Choosing among the T1 and T2′ conditions

Example 1: the nitronium ion with its O1–N–O3 angle at 180°, in 6-31G

The nitronium ion (NO₂⁺, SMILES O=[N+]=O, with its heavy atoms numbered from the left), with its O1–N–O3 angle set to 180°. Its nuclei are fixed at these points, in Å:
O1 0 −1.091 0
N 0 0 0
O3 0 1.091 0
We keep 16 electrons in 24 localized RHF/6-31G orbitals, and freeze 6 core electrons. Filled in Hartree–Fock: 1 = sp(O1), 2 = σ(O1–N), 3 = πx(O1–N), 4 = πz(O1–N), 5 = σ(N–O3), 6 = πx(N–O3), 7 = πz(N–O3), 8 = sp(O3). Empty: 9 = σ*(O1–N), 10 = πx*(O1–N–O3), 11 = πz*(O1–N–O3), 12 = σ*(N–O3). Outer (empty, and beyond the valence shells): 13–16 = s, px, py, pz on O1; 17–20 = s, px, py, pz on N; 21–24 = s, px, py, pz on O3.

H is the Hamiltonian in these orbitals, defined by its integrals rounded to doubles, and E₀ is its lowest singlet energy, in this finite basis and not the continuum. Energies are in millihartree, measured from the Hartree–Fock energy, rounded to −203.50834 hartree. Hartree–Fock means the solution that our iterations reach, which need not be the lowest. Bounds are proved, rounding errors included, and other numbers are only computed. The bounds are rounded outwards, and the windows between them come from the printed numbers. A solve can stop short of its optimum, usually by under 0.1 millihartree, so two solves of the same program can differ slightly.

A lower bound L comes from a semidefinite program that writes H − L as a sum of squares, plus terms that vanish at this electron number and spin. The P, Q and G conditions supply the squares O†O in which O is a sum of terms a_p a_q (P), of terms a†_p a†_q (Q), or of terms a†_p a_q and a constant (G). The T2′ condition supplies (C + u)†(C + u) + (C + v)(C + v)†, whose three-body parts cancel. Here C is a sum of cubic terms a†_p a_q a_r, and u and v are sums of single annihilators. The T1 condition supplies C†C + CC† with C a sum of terms a_p a_q a_r. For a singlet, T1 and T2′ each split by the spin of C, into a doublet and a quartet part. The quartet part of T2′ has no u or v, so it is plain T2. The dual program minimizes the energy over one- and two-electron density matrices that give the vanishing terms a zero mean and no allowed square a negative one. No real state need have these relaxed density matrices. A square's mean is a quadratic form in its coefficients, so each condition says that this form's matrix has no negative eigenvalue. To write it, we normal-order the terms with respect to Hartree–Fock, and count distinct products of spin-orbital operators as orthonormal.

An upper bound comes from a trial state, for which we try two or more choices of orbitals and starting point, suggested by a rough solve with the whole T2′ doublet, and keep the most promising. Apart from the bound, we compute the state's second-order perturbation correction, from a random sample of its terms if there are too many to sum.

A selected-CI trial state of about 500,000 determinants in natural orbitals gives E₀ ≤ −411.2, and second-order perturbation theory would lower its energy by 2.6. P, Q and G give E₀ ≥ −506.4, so the window between the bounds is 95.2 wide.

P, Q, G and the whole T2′ doublet give E₀ ≥ −417.4, a window of 6.2. All of T1 and the T2 quartet add less than 0.1 to that.

In full, the cubic conditions have 4600 rows (T1 doublet), 2024 rows (T1 quartet), 13824 rows (T2′ doublet) and 6624 rows (T2 quartet), one for each independent cubic term. We now start again without them, and add only some at a time, chosen by where their three orbital indices lie. Each round tries several additions, and keeps the one that gains most per new row. We stop after nine rounds, or sooner if we have fewer than four additions to try, or if what is left to gain is under 3% of the rise from our first bound to the whole T2′ doublet's. The sets of orbitals are these.
set | what it holds | orbitals
occupied | the filled orbitals | 1–8
O1 | the orbitals that involve O1 | 1–4, 9–11, 13–16
empty | the empty orbitals | 9–24
correlated | the orbitals whose occupation changes most in the trial state | 10, 11

Before trying a change, we find the lowest and the fifth-lowest eigenvalue of the enlarged matrix at the present relaxed density matrices, in thousandths. A negative eigenvalue is a violation, and any above −0.05 is shown as 0.

For each cubic condition we consider all its rows, those with a repeated index, and those with at least one, two or three indices in each set. A round's candidates are the ones that would add at least 20 rows and at least 25% to our cubic rows, with only one of each size for each condition. If there are more than nine, we make a quick estimate of the lowest eigenvalue with each, and try the six with the lowest ratio of that to √(new rows), and three others at random.

Round 1. We try 9 of the 51 candidates.
addition | new rows | lowest eigenvalue | fifth
(a) T1 doublet, at least one index in the O1 set | 3872 | −10.4 | −8.8
(b) T1 doublet, at least two indices in the correlated set | 90 | 0 | 0
(c) T2′ doublet, at least two indices in the occupied set | 3584 | −27.3 | −17.2
(d) T2′ doublet, at least one index in the occupied set | 9728 | −32.1 | −28.1
(e) T2′ doublet, at least two indices in the correlated set | 272 | −5.3 | 0
(f) T2′ doublet, at least one index in the correlated set | 3176 | −19.9 | −13.2
(g) T2′ doublet, in full | 13824 | −34.3 | −29.3
(h) T2 quartet, at least two indices in the occupied set | 1696 | −12.5 | −6.4
(i) T2 quartet, a repeated index | 552 | −3.6 | −0.8
Gains (here and below, from the unrounded bounds), largest first: (g) 89.0, (d) 84.3, (c) 43.2, (a) 16.7, (f) 15.7, (h) 9.8, (i) 0.30, (e) 0.05, (b) 0.00.
We add (c), which gives E₀ ≥ −463.2, a window of 52.0.

Round 2, with 3584 rows of T2′ doublet. We try 9 of the 31 candidates.
addition | new rows | lowest eigenvalue | fifth
(a) T1 doublet, at least one index in the empty set | 4432 | −2.1 | −1.9
(b) T1 doublet, in full | 4600 | −3.2 | −2.7
(c) T2′ doublet, at least one index in the occupied set | 6144 | −8.8 | −6.7
(d) T2′ doublet, all three indices in the O1 set | 931 | −4.5 | −3.3
(e) T2′ doublet, at least two indices in the O1 set | 4354 | −7.3 | −5.9
(f) T2′ doublet, at least one index in the O1 set | 8539 | −9.8 | −8.2
(g) T2′ doublet, in full | 10240 | −11.1 | −8.8
(h) T2′ doublet, at least one index in the correlated set | 2792 | −7.0 | −6.0
(i) T2′ doublet, a repeated index | 1120 | −4.3 | −2.6
Gains, largest first: (g) 45.8, (c) 41.1, (f) 38.1, (e) 24.8, (h) 22.7, (d) 12.6, (i) 11.8, (b) 7.8, (a) 6.3.
We add (d), which gives E₀ ≥ −450.6, a window of 39.4.

Round 3, with 4515 rows of T2′ doublet. We try 9 of the 28 candidates.
addition | new rows | lowest eigenvalue | fifth
(a) T1 doublet, at least two indices in the O1 set | 2013 | −0.7 | −0.5
(b) T1 quartet, at least one index in the occupied set | 1464 | −2.3 | −0.9
(c) T1 quartet, at least one index in the O1 set | 1738 | −2.1 | −0.8
(d) T2′ doublet, at least one index in the occupied set | 5556 | −6.5 | −4.8
(e) T2′ doublet, at least two indices in the O1 set | 3423 | −3.5 | −2.4
(f) T2′ doublet, at least one index in the O1 set | 7608 | −6.8 | −5.1
(g) T2′ doublet, in full | 9309 | −8.4 | −5.9
(h) T2′ doublet, at least one index in the correlated set | 2286 | −5.1 | −4.0
(i) T2 quartet, at least one index in the empty set | 6400 | −2.0 | −1.4
Gains, largest first: (g) 33.2, (d) 30.2, (f) 25.5, (h) 16.9, (e) 12.1, (i) 3.9, (b) 0.94, (c) 0.58, (a) 0.34.
We add (h), which gives E₀ ≥ −433.7, a window of 22.5.

Round 4, with 6801 rows of T2′ doublet. We try 9 of the 21 candidates.
addition | new rows | lowest eigenvalue | fifth
(a) T1 doublet, in full | 4600 | −1.1 | −0.9
(b) T1 quartet, at least one index in the O1 set | 1738 | −0.7 | 0
(c) T1 quartet, in full | 2024 | −1.0 | −0.1
(d) T2′ doublet, at least one index in the occupied set | 4404 | −3.5 | −2.1
(e) T2′ doublet, at least two indices in the O1 set | 2055 | −1.1 | −0.7
(f) T2′ doublet, at least one index in the O1 set | 5322 | −2.0 | −1.5
(g) T2′ doublet, all three indices in the empty set | 2619 | −1.2 | −0.8
(h) T2′ doublet, in full | 7023 | −4.2 | −2.5
(i) T2 quartet, at least one index in the O1 set | 5610 | −0.3 | 0
Gains, largest first: (h) 16.3, (d) 15.4, (f) 8.6, (e) 4.4, (g) 3.3, (a) 1.3, (c) 0.18, (b) 0.04, (i) 0.00.
We add (d), which gives E₀ ≥ −418.3, a window of 7.1.

Example 2: the nitronium ion with its N–O3 bond stretched to 1.40 Å, in 6-31G

The definitions and methods carry over from above, with every symbol now referring to this example.

The nitronium ion (NO₂⁺, SMILES O=[N+]=O, with its heavy atoms numbered from the left), with its N–O3 bond stretched from 1.09 to 1.40 Å. Its nuclei are fixed at these points, in Å:
O1 0 0 1.198
N 0 0 0.108
O3 0 0 −1.292
We keep 16 electrons in 24 localized RHF/6-31G orbitals, and freeze 6 core electrons. Filled in Hartree–Fock: 1 = sp(O1), 2 = σ(O1–N), 3 = πx(O1–N), 4 = πy(O1–N), 5 = σ(N–O3), 6 = s(O3), 7 = px(O3), 8 = py(O3). Empty: 9 = σ*(O1–N), 10 = πx*(O1–N–O3), 11 = πy*(O1–N–O3), 12 = σ*(N–O3). Outer (empty, and beyond the valence shells): 13–16 = s, px, py, pz on O1; 17–20 = s, px, py, pz on N; 21–24 = s, px, py, pz on O3.

Energies are in millihartree, measured from the Hartree–Fock energy, rounded to −203.45433 hartree.

A selected-CI trial state of about 2 million determinants in localized orbitals gives E₀ ≤ −446.9, and second-order perturbation theory would lower its energy by 1.7. P, Q and G give E₀ ≥ −556.0, so the window between the bounds is 109.1 wide.

P, Q, G and the whole T2′ doublet give E₀ ≥ −455.7, a window of 8.8. With all of T1 and the T2 quartet as well, E₀ ≥ −455.3, a window of 8.4.

In full, the cubic conditions have 4600 rows (T1 doublet), 2024 rows (T1 quartet), 13824 rows (T2′ doublet) and 6624 rows (T2 quartet), one for each independent cubic term. The sets of orbitals are these.
set | what it holds | orbitals
occupied | the filled orbitals | 1–8
O1 | the orbitals that involve O1 | 1–4, 9–11, 13–16
empty | the empty orbitals | 9–24
correlated | the orbitals whose occupation changes most in the trial state | 7, 8, 10, 11

Round 1. We try 9 of the 54 candidates.
addition | new rows | lowest eigenvalue | fifth
(a) T1 quartet, in full | 2024 | −5.8 | −5.4
(b) T2′ doublet, at least two indices in the occupied set | 3584 | −31.7 | −19.8
(c) T2′ doublet, at least two indices in the empty set | 10240 | −32.3 | −12.2
(d) T2′ doublet, at least two indices in the correlated set | 1024 | −15.2 | −9.5
(e) T2′ doublet, at least one index in the correlated set | 5824 | −37.0 | −28.9
(f) T2′ doublet, a repeated index | 1680 | −18.4 | −7.9
(g) T2 quartet, all three indices in the occupied set | 224 | −7.9 | −0.9
(h) T2 quartet, at least one index in the O1 set | 5610 | −16.5 | −12.0
(i) T2 quartet, at least two indices in the correlated set | 464 | −9.6 | −3.9
Gains (here and below, from the unrounded bounds), largest first: (c) 52.0, (e) 39.8, (b) 39.1, (h) 23.6, (f) 9.4, (a) 8.8, (d) 2.0, (i) 0.73, (g) 0.35.
We add (b), which gives E₀ ≥ −517.0, a window of 70.1.

Round 2, with 3584 rows of T2′ doublet. We try 9 of the 31 candidates.
addition | new rows | lowest eigenvalue | fifth
(a) T2′ doublet, at least one index in the occupied set | 6144 | −15.6 | −11.2
(b) T2′ doublet, all three indices in the O1 set | 931 | −8.4 | −4.7
(c) T2′ doublet, at least two indices in the O1 set | 4354 | −12.3 | −8.3
(d) T2′ doublet, in full | 10240 | −20.0 | −14.3
(e) T2′ doublet, at least one index in the correlated set | 3968 | −14.7 | −12.4
(f) T2′ doublet, a repeated index | 1120 | −9.6 | −4.6
(g) T2 quartet, at least one index in the occupied set | 4704 | −6.6 | −4.0
(h) T2 quartet, at least two indices in the O1 set | 2893 | −4.3 | −1.7
(i) T2 quartet, at least two indices in the empty set | 4928 | −1.2 | −1.0
Gains, largest first: (d) 61.3, (a) 53.8, (e) 39.5, (c) 33.0, (f) 17.2, (b) 16.3, (g) 6.3, (h) 2.5, (i) 1.4.
We add (b), which gives E₀ ≥ −500.7, a window of 53.8.

Round 3, with 4515 rows of T2′ doublet. We try 9 of the 29 candidates.
addition | new rows | lowest eigenvalue | fifth
(a) T1 doublet, at least one index in the occupied set | 3240 | −4.8 | −2.7
(b) T1 doublet, in full | 4600 | −5.4 | −4.4
(c) T1 quartet, at least one index in the empty set | 1968 | −3.1 | −1.2
(d) T2′ doublet, at least one index in the occupied set | 5556 | −14.4 | −7.1
(e) T2′ doublet, at least two indices in the O1 set | 3423 | −7.7 | −3.3
(f) T2′ doublet, at least one index in the O1 set | 7608 | −13.8 | −7.5
(g) T2′ doublet, in full | 9309 | −17.8 | −9.4
(h) T2′ doublet, at least one index in the correlated set | 3462 | −12.9 | −7.8
(i) T2 quartet, at least two indices in the occupied set | 1696 | −1.9 | −0.7
Gains, largest first: (g) 45.0, (d) 40.0, (f) 33.4, (h) 30.6, (e) 16.8, (b) 6.5, (a) 2.5, (i) 0.88, (c) 0.81.
We add (h), which gives E₀ ≥ −470.1, a window of 23.2.

Round 4, with 7977 rows of T2′ doublet. We try 9 of the 18 candidates.
addition | new rows | lowest eigenvalue | fifth
(a) T1 doublet, at least one index in the empty set | 4432 | −1.8 | −1.5
(b) T1 doublet, in full | 4600 | −1.8 | −1.5
(c) T2′ doublet, at least one index in the occupied set | 3228 | −4.8 | −1.8
(d) T2′ doublet, at least one index in the O1 set | 4632 | −2.9 | −1.7
(e) T2′ doublet, all three indices in the empty set | 2619 | −1.7 | −0.8
(f) T2′ doublet, in full | 5847 | −6.1 | −2.5
(g) T2 quartet, at least one index in the occupied set | 4704 | −0.4 | −0.2
(h) T2 quartet, at least two indices in the O1 set | 2893 | 0 | 0
(i) T2 quartet, in full | 6624 | −0.7 | −0.4
Gains, largest first: (f) 14.4, (c) 12.7, (d) 8.0, (e) 3.7, (b) 1.8, (a) 1.7, (i) 0.39, (g) 0.01, (h) 0.00.
We add (c), which gives E₀ ≥ −457.4, a window of 10.5.

Example 3: the nitronium ion with its N–O3 bond stretched to 1.95 Å, in 6-31G

The definitions and methods carry over from above, with every symbol now referring to this example.

The nitronium ion (NO₂⁺, SMILES O=[N+]=O, with its heavy atoms numbered from the left), with its N–O3 bond stretched from 1.09 to 1.95 Å. Its nuclei are fixed at these points, in Å:
O1 0 0 1.39
N 0 0 0.299
O3 0 0 −1.651
We keep 16 electrons in 24 localized RHF/6-31G orbitals, and freeze 6 core electrons. Filled in Hartree–Fock: 1 = sp(O1), 2 = σ(O1–N), 3 = πx(O1–N), 4 = πy(O1–N), 5 = sp(N), 6 = s(O3), 7 = px(O3), 8 = py(O3). Empty: 9 = σ*(O1–N), 10 = πx*(O1–N), 11 = πy*(O1–N), 12 = pz(O3). Outer (empty, and beyond the valence shells): 13–16 = s, px, py, pz on O1; 17–20 = s, px, py, pz on N; 21–24 = s, px, py, pz on O3.

Energies are in millihartree, measured from the Hartree–Fock energy, rounded to −203.44060 hartree.

A selected-CI trial state of about 1 million determinants in localized orbitals gives E₀ ≤ −374.5, and second-order perturbation theory would lower its energy by 1.7. P, Q and G give E₀ ≥ −506.2, so the window between the bounds is 131.7 wide.

P, Q, G and the whole T2′ doublet give E₀ ≥ −397.5, a window of 23.0. With all of T1 and the T2 quartet as well, E₀ ≥ −394.5, a window of 20.0.

In full, the cubic conditions have 4600 rows (T1 doublet), 2024 rows (T1 quartet), 13824 rows (T2′ doublet) and 6624 rows (T2 quartet), one for each independent cubic term. The sets of orbitals are these.
set | what it holds | orbitals
occupied | the filled orbitals | 1–8
valence | the valence orbitals | 1–12
π | the π bonds and antibonds | 3, 4, 10, 11
correlated | the orbitals whose occupation changes most in the trial state | 2–5, 7–12

Round 1. We try 9 of the 54 candidates.
addition | new rows | lowest eigenvalue | fifth
(a) T1 doublet, all three indices in the π set | 20 | −16.5 | 0
(b) T1 doublet, at least one index in the π set | 1940 | −33.7 | −25.9
(c) T1 doublet, all three indices in the correlated set | 330 | −28.0 | −23.5
(d) T2′ doublet, all three indices in the valence set | 1728 | −60.5 | −38.3
(e) T2′ doublet, at least two indices in the valence set | 6912 | −76.0 | −44.7
(f) T2′ doublet, all three indices in the π set | 64 | −19.6 | −14.0
(g) T2′ doublet, all three indices in the correlated set | 1000 | −54.1 | −35.1
(h) T2′ doublet, at least one index in the correlated set | 11080 | −81.2 | −47.5
(i) T2 quartet, all three indices in the correlated set | 450 | −29.9 | −18.5
Gains (here and below, from the unrounded bounds), largest first: (h) 99.4, (e) 87.9, (d) 31.3, (b) 19.6, (g) 19.5, (c) 8.8, (i) 6.9, (f) 2.2, (a) 1.4.
We add (a), which gives E₀ ≥ −504.8, a window of 130.3.

Round 2, with 20 rows of T1 doublet. We try 9 of the 53 candidates.
addition | new rows | lowest eigenvalue | fifth
(a) T1 doublet, all three indices in the occupied set | 166 | −21.8 | −4.3
(b) T1 doublet, all three indices in the valence set | 552 | −28.7 | −18.5
(c) T1 doublet, at least two indices in the π set | 320 | −16.2 | −7.5
(d) T1 doublet, all three indices in the correlated set | 310 | −24.3 | −18.5
(e) T2′ doublet, all three indices in the valence set | 1728 | −56.9 | −38.5
(f) T2′ doublet, all three indices in the π set | 64 | −19.0 | −12.0
(g) T2′ doublet, all three indices in the correlated set | 1000 | −50.0 | −35.6
(h) T2′ doublet, in full | 13824 | −78.3 | −49.2
(i) T2 quartet, at least one index in the valence set | 5832 | −28.7 | −20.8
Gains, largest first: (h) 108, (i) 31.2, (e) 30.7, (g) 18.7, (b) 10.3, (d) 7.4, (c) 4.5, (a) 3.0, (f) 2.0.
We add (f), which gives E₀ ≥ −502.9, a window of 128.4.

Round 3, with 20 rows of T1 doublet and 64 rows of T2′ doublet. We try 9 of the 52 candidates.
addition | new rows | lowest eigenvalue | fifth
(a) T1 doublet, all three indices in the occupied set | 166 | −18.9 | 0
(b) T1 doublet, all three indices in the valence set | 552 | −26.9 | −18.4
(c) T1 doublet, all three indices in the correlated set | 310 | −23.0 | −17.6
(d) T2′ doublet, all three indices in the valence set | 1664 | −56.2 | −34.2
(e) T2′ doublet, all three indices in the correlated set | 936 | −49.4 | −31.6
(f) T2′ doublet, at least two indices in the correlated set | 5136 | −68.9 | −39.1
(g) T2 quartet, all three indices in the π set | 24 | 0 | 0
(h) T2 quartet, all three indices in the correlated set | 450 | −24.1 | −16.2
(i) T2 quartet, a repeated index | 552 | −14.4 | −1.8
Gains, largest first: (f) 56.7, (d) 28.8, (e) 16.8, (b) 9.4, (c) 6.5, (h) 5.8, (a) 2.4, (i) 1.5, (g) 0.00.
We add (c), which gives E₀ ≥ −496.3, a window of 121.8.

Round 4, with 330 rows of T1 doublet and 64 rows of T2′ doublet. We try 9 of the 48 candidates.
addition | new rows | lowest eigenvalue | fifth
(a) T1 quartet, at least two indices in the valence set | 1012 | −8.1 | −5.6
(b) T1 quartet, at least one index in the correlated set | 1660 | −8.3 | −6.0
(c) T2′ doublet, all three indices in the valence set | 1664 | −45.5 | −26.8
(d) T2′ doublet, at least two indices in the valence set | 6848 | −62.2 | −34.4
(e) T2′ doublet, all three indices in the correlated set | 936 | −36.7 | −24.1
(f) T2′ doublet, at least two indices in the correlated set | 5136 | −58.2 | −31.2
(g) T2 quartet, at least two indices in the π set | 464 | −17.1 | −2.6
(h) T2 quartet, all three indices in the correlated set | 450 | −18.4 | −12.7
(i) T2 quartet, in full | 6624 | −22.0 | −17.3
Gains, largest first: (d) 80.0, (f) 52.1, (i) 27.2, (c) 24.4, (e) 12.5, (b) 5.3, (a) 4.4, (h) 3.1, (g) 0.48.
We add (c), which gives E₀ ≥ −471.9, a window of 97.4.

Round 5, with 330 rows of T1 doublet and 1728 rows of T2′ doublet. We try 9 of the 35 candidates.
addition | new rows | lowest eigenvalue | fifth
(a) T1 doublet, at least one index in the occupied set | 2930 | −8.5 | −4.7
(b) T1 quartet, at least two indices in the valence set | 1012 | −5.0 | −2.1
(c) T2′ doublet, at least one index in the occupied set | 8064 | −22.2 | −14.2
(d) T2′ doublet, at least two indices in the valence set | 5184 | −19.1 | −10.6
(e) T2′ doublet, at least one index in the valence set | 10368 | −25.1 | −15.2
(f) T2′ doublet, at least two indices in the correlated set | 3600 | −17.3 | −8.3
(g) T2′ doublet, at least one index in the correlated set | 9360 | −24.7 | −13.3
(h) T2′ doublet, in full | 12096 | −25.1 | −15.3
(i) T2 quartet, at least one index in the occupied set | 4704 | −7.8 | −3.5
Gains, largest first: (h) 75.8, (e) 75.1, (g) 67.7, (c) 67.5, (d) 55.6, (f) 33.3, (i) 9.0, (a) 6.5, (b) 0.90.
We add (d), which gives E₀ ≥ −416.3, a window of 41.8.

Round 6, with 330 rows of T1 doublet and 6912 rows of T2′ doublet. We try 9 of the 17 candidates.
addition | new rows | lowest eigenvalue | fifth
(a) T1 doublet, at least one index in the occupied set | 2930 | −4.1 | −2.5
(b) T1 doublet, at least two indices in the valence set | 1970 | −3.9 | −2.5
(c) T1 doublet, at least one index in the valence set | 3698 | −4.4 | −2.9
(d) T1 doublet, at least one index in the correlated set | 3360 | −4.4 | −2.9
(e) T2′ doublet, at least one index in the occupied set | 3456 | −4.2 | −3.5
(f) T2′ doublet, at least one index in the valence set | 5184 | −4.5 | −3.6
(g) T2 quartet, at least one index in the occupied set | 4704 | −3.8 | −1.8
(h) T2 quartet, at least two indices in the correlated set | 2480 | −3.8 | 0
(i) T2 quartet, at least one index in the correlated set | 5350 | −3.9 | −0.6
Gains, largest first: (f) 19.6, (e) 16.2, (c) 4.3, (d) 3.2, (b) 2.6, (a) 2.5, (g) 1.5, (i) 0.49, (h) 0.32.
We add (e), which gives E₀ ≥ −400.1, a window of 25.6.

Round 7, with 330 rows of T1 doublet and 10368 rows of T2′ doublet. We try 9 of the 11 candidates.
addition | new rows | lowest eigenvalue | fifth
(a) T1 doublet, at least one index in the occupied set | 2930 | −3.2 | −1.2
(b) T1 doublet, at least one index in the valence set | 3698 | −3.3 | −1.5
(c) T1 doublet, at least one index in the correlated set | 3360 | −3.2 | −1.5
(d) T1 doublet, in full | 4270 | −3.3 | −1.5
(e) T2 quartet, at least one index in the occupied set | 4704 | −1.9 | −0.3
(f) T2 quartet, at least two indices in the valence set | 3312 | −1.9 | −0.2
(g) T2 quartet, at least one index in the valence set | 5832 | −1.9 | −0.4
(h) T2 quartet, at least one index in the π set | 2824 | −1.6 | 0
(i) T2 quartet, at least one index in the correlated set | 5350 | −1.9 | −0.2
Gains, largest first: (d) 2.1, (b) 1.9, (c) 1.5, (a) 1.4, (e) 0.07, (f) 0.07, (g) 0.07, (i) 0.07, (h) 0.02.
We add (b), which gives E₀ ≥ −398.2, a window of 23.7.

In round 8 we try all 4 candidates, but none gains as much as 0.03, so we stop.